Three lower bounds compared for a well between two plateaus

(a) A particle on the line has H = −d²/dx² + V with V = 8 tanh⁴x + (1/4) tanh³x (ħ²/2m = 1). E₀ is its lowest energy. Bound E₀ by a solvable potential, by a factorization and by Temple's inequality.
(b) As in (a), with V = 8 tanh⁴x + (1/2) tanh³x.

Bounds are rounded outwards (lower ones down, upper ones up), and energy variances are rounded up. Gaps, percentages and ratios of misses come from the rounded numbers as printed.

(a) Put t = tanh x ∈ (−1, 1), so that t′ = 1 − t² and V = 8t⁴ + t³/4, which tends to 31/4 on the left and 33/4 on the right.

The Rosen–Morse potential V₀ = 15t²/4 has levels eₙ = 15/4 − (3/2 − n)² while 3/2 − n > 0, and a continuum from 15/4. Since
  V − V₀ + 31/64 = 8t⁴ + t³/4 − 15t²/4 + 31/64 = (t + 1/2)²[8(t − 31/64)² + 31/512] + t²/16 ≥ 0
min–max gives E₀ ≥ 3/2 − 31/64 = 65/64.

For real W(x), integrating ‖ψ′ + Wψ‖² by parts gives H = A†A + U, with A = d/dx + W and U = V + W′ − W². As A†A ≥ 0, E₀ ≥ inf U, and a number lies under U if the difference can be written with no negative term. With W = bt³ + at, U = −b²t⁶ + (−2ab − 3b + 8)t⁴ + t³/4 + (−a² − a + 3b)t² + a, and inf U is largest near a = 1.44 and b = 1.07. For W = 27t³/25 + 71t/50,
  W′ = −81t⁴/25 + 91t²/50 + 71/50 and W² = 729t⁶/625 + 1917t⁴/625 + 5041t²/2500
  U = −729t⁶/625 + 1058t⁴/625 + t³/4 − 491t²/2500 + 71/50
  U − 281/200 = (t + 1/3)²[(t − 1/4)²[(t + 1)(1701/1250 − 729t/625) + 1133/10000] + (23t/1200 + 4681/160000)] + (1/128)(t − 1/5)² + (83t/135000 + 3/2500) ≥ 0
so E₀ ≥ 281/200 = 1.405.

Let E₁ be the bottom of the rest of the spectrum. The Rosen–Morse potential V₀ = 35t²/4 has levels eₙ = 35/4 − (5/2 − n)² while 5/2 − n > 0, and a continuum from 35/4. Since
  V − V₀ + 13/5 = 8t⁴ + t³/4 − 35t²/4 + 13/5 = (t + 3/4)²[8(t − 47/64)² + 31/512] + (3t/64 + 89/640) ≥ 0
min–max gives E₁ ≥ 13/2 − 13/5 = 39/10. If E₁ ≥ ρ, then (H − E₀)(H − ρ) ≥ 0, so a state of mean energy η < ρ and variance σ² gives Temple's bounds η − σ²/(ρ − η) ≤ E₀ ≤ η.

For ψ = φ = sech²x, (H − 2)ψ = (8t⁴ + t³/4 − 6t²)φ. Averaging over the normalized φ², (n + 4)⟨tⁿ⁺¹⟩ = n⟨tⁿ⁻¹⟩, so ⟨t²⟩ = 1/5, ⟨t³⟩ = 0, ⟨t⁴⟩ = 3/35, ⟨t⁵⟩ = 0, ⟨t⁶⟩ = 1/21, ⟨t⁷⟩ = 0 and ⟨t⁸⟩ = 1/33. Then
  (ψ, (H − 2)ψ) = ⟨8t⁴ + t³/4 − 6t²⟩ = 24/35 − 6/5 = −18/35
  ‖(H − 2)ψ‖² = ⟨64t⁸ + 4t⁷ − 1535t⁶/16 − 3t⁵ + 36t⁴⟩ = 64/33 − 1535/336 + 108/35 = 2813/6160
so η = 2 − 18/35 = 52/35 and σ² = 2813/6160 − (18/35)² < 0.193. Thus E₀ ≥ 52/35 − 0.193/(39/10 − 52/35) > 1.4057.

So 1.4057 ≤ E₀ ≤ 1.4858, a gap of 5.4% of the zero-point energy. Numerically (uncertified) E₀ ≈ 1.47158. On the same scale the lower bounds 1.0156, 1.4050 and 1.4057 miss it by 31%, 4.5% and 4.5%, and the upper by 0.97%.

(b) Put t = tanh x ∈ (−1, 1), so that t′ = 1 − t² and V = 8t⁴ + t³/2, which tends to 15/2 on the left and 17/2 on the right.

The Rosen–Morse potential V₀ = 15t²/4 has levels eₙ = 15/4 − (3/2 − n)² while 3/2 − n > 0, and a continuum from 15/4. Since
  V − V₀ + 13/25 = 8t⁴ + t³/2 − 15t²/4 + 13/25 = 8(t² + t/32 − 1/4)² + (31/128)(t + 8/31)² + 3/775 ≥ 0
min–max gives E₀ ≥ 3/2 − 13/25 = 49/50.

With W = bt³ + at, U = −b²t⁶ + (−2ab − 3b + 8)t⁴ + t³/2 + (−a² − a + 3b)t² + a, and inf U is largest near a = 1.41 and b = 1.06. For W = 16t³/15 + 7t/5,
  W′ = −16t⁴/5 + 9t²/5 + 7/5 and W² = 256t⁶/225 + 224t⁴/75 + 49t²/25
  U = −256t⁶/225 + 136t⁴/75 + t³/2 − 4t²/25 + 7/5
  U − 11/8 = (t + 3/8)²[(t − 1/4)²[(t + 1)(64/45 − 256t/225) + 359/8865] + (3721/44325)(t + 34/61)²] + (217/25600 − 3t/3200) ≥ 0
so E₀ ≥ 11/8 = 1.375.

The Rosen–Morse potential V₀ = 70t²/9 has levels eₙ = 70/9 − (7/3 − n)² while 7/3 − n > 0, and a continuum from 70/9. Since
  V − V₀ + 17/8 = 8t⁴ + t³/2 − 70t²/9 + 17/8 = 8(t² + t/32 − 1/2)² + (247/1152)(t + 144/247)² + 103/1976 ≥ 0
min–max gives E₁ ≥ 6 − 17/8 = 31/8.

For ψ = φ = sech²x, (H − 2)ψ = (8t⁴ + t³/2 − 6t²)φ. Averaging over the normalized φ², (n + 4)⟨tⁿ⁺¹⟩ = n⟨tⁿ⁻¹⟩, so ⟨t²⟩ = 1/5, ⟨t³⟩ = 0, ⟨t⁴⟩ = 3/35, ⟨t⁵⟩ = 0, ⟨t⁶⟩ = 1/21, ⟨t⁷⟩ = 0 and ⟨t⁸⟩ = 1/33. Then
  (ψ, (H − 2)ψ) = ⟨8t⁴ + t³/2 − 6t²⟩ = 24/35 − 6/5 = −18/35
  ‖(H − 2)ψ‖² = ⟨64t⁸ + 8t⁷ − 383t⁶/4 − 6t⁵ + 36t⁴⟩ = 64/33 − 383/84 + 108/35 = 717/1540
so η = 2 − 18/35 = 52/35 and σ² = 717/1540 − (18/35)² < 0.202. Thus E₀ ≥ 52/35 − 0.202/(31/8 − 52/35) > 1.401.

So 1.401 ≤ E₀ ≤ 1.486, a gap of 5.8% of the zero-point energy (1.47). Numerically (uncertified) E₀ ≈ 1.4690. On the same scale the lower bounds 0.980, 1.375 and 1.401 miss it by 33%, 6.4% and 4.6%, and the upper by 1.2%. Here Temple's inequality comes 0.094/0.068 ≈ 1.4 times closer than the factorization.